⁹⁴Ag in the p1/2–g9/2 shell model with pairing and quadrupole forces, spin 2

⁹⁴Ag is modelled as nine protons and nine neutrons outside an inert ⁷⁶Sr core, in the finite basis of the orbits 1p1/2 and 0g9/2 at ε = 0 and 0.9 MeV. They interact only through isovector pairing of time-reversed states, with G = 0.15 MeV (so that a J = 0 pair in one orbit gains (j + ½)G), and the force −0.05 MeV·(r₁r₂/b²)² P₂(cos θ₁₂) between distinct nucleons, for oscillator orbitals of length b. Bound E, the lowest of the 193 levels with spin I = 2 and either parity.

After allowing for any numerical error, bounds are rounded outwards (lower ones down, upper ones up). Gaps come from the printed numbers.

Diagonal elements of the interaction V, in MeV:
p1/2–p1/2, J = 0, 1: −0.15, 0
p1/2–g9/2, J = 4, 5: 0, 0 (T = 0) and 0, 0 (T = 1)
g9/2–g9/2, J = 0…9: −1.12, −0.32, −0.24, −0.13, −0.01, 0.11, 0.18, 0.18, 0.07, −0.20
Between J = 0 pairs in p1/2, g9/2, V ≈ [−0.15, −0.34; −0.34, −1.12].

Average over all determinants of protons (p1/2)² (g9/2)⁷, neutrons (p1/2)² (g9/2)⁷. Pair counts times means of the unrounded V, isospin 0 then 1, are 3·0 + 3·(−0.15000) for p1/2–p1/2 and 26.95·(−0.03333) + 64.05·0.02407 for g9/2–g9/2, with a mean of 0 for the other 56 pairs. With Σε = 12.6, this centroid, taken without regard to spin, is 12.79.

H is the sum over 153 pairs of V + (ε₁ + ε₂)/17, whose lowest eigenvalues, with their (J, T), are at least −1.127 (0⁺, 1), −0.217 (1⁺, 0), −0.134 (2⁺, 1), −0.095 (9⁺, 0), −0.035 (0⁺, 1), −0.022 (3⁺, 0) and −0.001 (1⁺, 0). So E ≥ 153·(−1.127) ≥ −172.44. By Yang's bound one pair state holds at most 18·8/(2·24) = 3 pairs, so filling the multiplets gives E ≥ 9·(−1.127) + 9·(−0.217) + 45·(−0.134) + 57·(−0.095) + 9·(−0.035) + 21·(−0.022) + 3·(−0.001) ≥ −24.33.

Minimizing ⟨H⟩ over two-body density matrices that obey necessary conditions gives a lower bound. Coupled to good angular momentum, the matrix has 18 entries, with ⟨I²⟩ = 6 (which fixes the spin only on average). D, Q and G require ⟨O†O⟩ ≥ 0 for O = aa, a†a† and a†a, and T1 and T2 require ⟨O†O + OO†⟩ ≥ 0 for a†a†a† and a†a†a, in blocks labelled by the rank, parity and isospin of O. Where a row's optimum clearly violates a block not yet imposed, one is named.
conditions | blocks, largest size | E ≥ | gap | violated eigenvalue | time
D | 14, 2 | −98.25 | 3810% | G(1⁺, 0): −12 | 6 ms
DQ | 28, 2 | 1.25 | 306% | G(9⁺, 0): −0.51 | 10 ms
DG | 38, 2 | 6.64 | 117% | Q(6⁺, 1): −0.13 | 20 ms
DQG | 52, 2 | 7.97 | 70% | T2(5/2⁺, 1/2): −0.10 | 20 ms
+T1 | 93, 5 | 7.97 | 70% | T2(5/2⁺, 1/2): −0.10 | 50 ms
+T2 | 140, 16 | 8.79 | 41% | – | 0.1 s
From above, diagonalization in the better parity sector (1,566 states, 0.3 s) gives 9.95. So 8.79 ≤ E ≤ 9.95 MeV, with the lower bound from the +T2 row, whose own certificate isn't printed. Gaps to that upper bound are shares of 2.84 MeV, the trial state's gain below the centroid.

In the trial state, the DQG certificate's squares make up its gap of 1.98 MeV (G 87%, Q 13%). Of its 24 G blocks, these matter most. Listed, from unrounded values, are the lowest eigenvalue at the DQ optimum, the MeV lost if the block is dropped, its squares' value in the trial state, and the main transitions in its leading square.
block | eigenvalue | loss | value | transitions
(0⁺, 1) | −0.09 | 1.3 | 0.36 | 79% g9/2→g9/2, 21% p1/2→p1/2
(3⁺, 0) | −0.32 | 0.40 | 0.34 | 100% g9/2→g9/2
(1⁺, 1) | −0.50 | 0.21 | 0.29 | 100% g9/2→g9/2
(7⁺, 0) | −0.51 | 0.18 | 0.52 | 100% g9/2→g9/2
(9⁺, 0) | −0.51 | 0.11 | 0.08 | 100% g9/2→g9/2
(5⁺, 0) | −0.48 | 0.071 | 0.09 | 100% g9/2→g9/2
(4⁻, 0) | −0.36 | 0.051 | 0.01 | 97% g9/2→p1/2
(5⁻, 0) | −0.36 | 0.051 | 0.02 | 97% g9/2→p1/2

The orbits' occupations (uncertified), and the number of pairs in the fullest J = 0 isotriplet:
optimum | p1/2 | g9/2 | pairs
DQ | 3.72 | 14.28 | 10.03
DQG | 3.96 | 14.04 | 4.23
+T1 | 3.96 | 14.04 | 4.23
+T2 | 3.96 | 14.04 | 3.82
diagonalization | 3.97 | 14.03 | 3.05

The lowest level of each of these spins, with the same H, has these two lower bounds and upper bound:
I | DQG | +T2 | E ≤
0 | 7.95 | 8.79 | 9.35
1 | 7.95 | 8.76 | 10.29
2 | 7.97 | 8.79 | 9.95
3 | 8.00 | 8.83 | 10.45
4 | 8.04 | 8.89 | 10.37
5 | 8.09 | 8.97 | 10.49
6 | 8.15 | 9.06 | 10.58
These figures can't order I = 1, 2, 3, 4, 5 or 6 against I = 0. A mixture of the I = 0 and 6 trial states has the same ⟨I²⟩ as I = 2 and an energy of at most 9.53, so no further positivity condition could lift that spin's bound above that energy.